Magnetization steps of spins 1 on a sawtooth ring of 8 triangles

All 16 sites have spin s = 1. H = Σ J Sᵢ·Sⱼ over 24 bonds:
J = 2 on 1–2, 1–16, 2–3, 3–4, 4–5, 5–6, 6–7, 7–8, 8–9, 9–10, 10–11, 11–12, 12–13, 13–14, 14–15, 15–16
J = 1 on 1–3, 1–15, 3–5, 5–7, 7–9, 9–11, 11–13, 13–15
Bound the lowest energy E(S) of each total spin. With M the total Sᶻ, which M are provably the ground state's in H − hM?

Bounds on E(S) are rounded outwards (lower ones down, upper ones up). Gaps, steps and percentages come from the printed numbers.

The polarized state has E(16) = 16×2 + 8×1 = 40. A magnon Σ uᵢS⁻ᵢ lowers this by ε if εuᵢ = Σⱼ J sⱼ(uᵢ − uⱼ). Here Σⱼ J sⱼ is 6 on {1,3,5,7,9,11,13,15} and 4 on {2,4,6,8,10,12,14,16}, which leads to ε(ε − 2)²(ε − 4)(ε − 8)⁸(ε² − 4ε + 2)² = 0. The largest ε is 8 (8-fold). With each spin split into 2s spins 1/2, magnons are bosons whose hard cores and SᶻSᶻ repulsion (J > 0) only raise the energy, so E(16 − k) ≥ 40 − 8k, and ε is the saturation field. A mode with this ε has u = 2 on {1} and −1 on {2,16}, and 0 elsewhere. Others live on {4,5,6}, {8,9,10} and {12,13,14}. No bond joins these sets, so the bound is attained for k ≤ 4, and M jumps by at least 4 at h = 8.

For S = 12, split H − 9M into solvable pieces and their symmetry images, whose minima add up to a lower bound. S(A) sums the spins on the sites A, and a ⊗ b → c gives the sizes of two spins and of their sum. M′ is a piece's own M:
  S₁·S(2,16) − 3M′ is least at 1 ⊗ 2 → 2: −1 − 3×2 = −7 [8 images]
  0.5 S(1,2,3)² − 3M′ is least at spin 2: 0.5×6 − 3×2 = −3 [8 images]
Bonds in several pieces get their full J: 2×1 = 2 on 1–2 (and bonds equivalent by symmetry). The pieces' fields total 3×3 = 9 on every site. Subtract the squares' s(s+1) terms, 24. The sum is −8×7 − 8×3 − 24 = −104, so at M = S, E(S) ≥ −104 + 9S.

A moment bound minimizes ⟨H⟩ requiring only ⟨O†O⟩ ≥ 0 for spin polynomials O of a given degree (at degree 3, scalars and vectors on connected sites), and that S² acts as S(S+1) in the moments used. From degree 2 it also uses two facts about a sector's lowest state: ⟨[H, Sᵢ·Sⱼ×Sₖ]⟩ = 0, and ⟨[O, [H, O]]⟩ ≥ 0 for O = Σ c Sᵢ·Sⱼ. At S = 12 the sizes are 12 (<0.1 s), 518 (1 s) and 1412 (4 s) moments. Certified bounds on E(S), with the pieces retuned for each S:
S | multiplets | magnons ≥ | pieces ≥ | degree 1 ≥ | degree 2 ≥ | degree 3 ≥ | trial ≤
15 | 15 | 32.000 | 31.000 | 11.999 | 31.018 | 31.770 | 32.000
14 | 120 | 24.000 | 22.000 | 4.499 | 22.547 | 23.607 | 24.000
13 | 664 | 16.000 | 13.000 | −2.501 | 14.590 | 15.565 | 16.000
12 | 2820 | 8.000 | 4.000 | −9.001 | 7.146 | 7.833 | 8.000
11 | 9708 | 0.000 | −4.667 | −15.001 | 0.219 | 0.871 | 1.311
10 | 28,000 | −8.000 | −12.000 | −20.501 | −6.192 | −5.509 | −4.783
9 | 69,120 | −16.000 | −18.000 | −25.501 | −12.083 | −11.356 | −10.430
8 | 148,122 | −24.000 | −24.000 | −30.001 | −17.450 | −16.696 | −16.079
7 | 278,070 | −32.000 | −30.000 | −34.001 | −22.289 | −21.537 | −20.737
6 | 459,576 | −40.000 | −36.000 | −37.501 | −26.590 | −25.840 | −25.048
5 | 669,240 | −48.000 | −40.000 | −40.501 | −30.336 | −29.588 | −28.827
4 | 854,880 | −56.000 | −44.000 | −43.001 | −33.508 | −32.773 | −32.054
3 | 945,504 | −64.000 | −47.000 | −45.001 | −36.085 | −35.395 | −34.635
2 | 877,320 | −72.000 | −48.000 | −46.501 | −38.028 | −37.445 | −36.640
1 | 625,992 | −80.000 | −48.000 | −47.501 | −39.276 | −38.881 | −38.187
0 | 227,475 | −88.000 | −48.000 | −48.001 | −39.819 | −39.548 | −39.505

Relative to the spectrum's width, about 40 + 39.505 = 79.505, the worst gaps to the trial energies are 61% for magnons (at S = 0), 16% for pieces (at S = 3), 25% for degree 1 (at S = 15), 2.1% for degree 2 (at S = 9) and 1.2% for degree 3 (at S = 9).

M = S is lowest wherever its trial energy − hS is below the lower bound − hS′ of every other spin S′. That proves these steps below saturation:
  M = 0 between h = 0 and −38.881 + 39.505 = 0.624
  M = 12 between h = 8 − 0.871 = 7.129 and 16 − 8 = 8
The widest of these, at 3/4 of the full M, spans 11% of the saturation field. The table leaves M = 1, 2, 3, 4, 5, 6, 7, 8, 9, 10 and 11 undecided.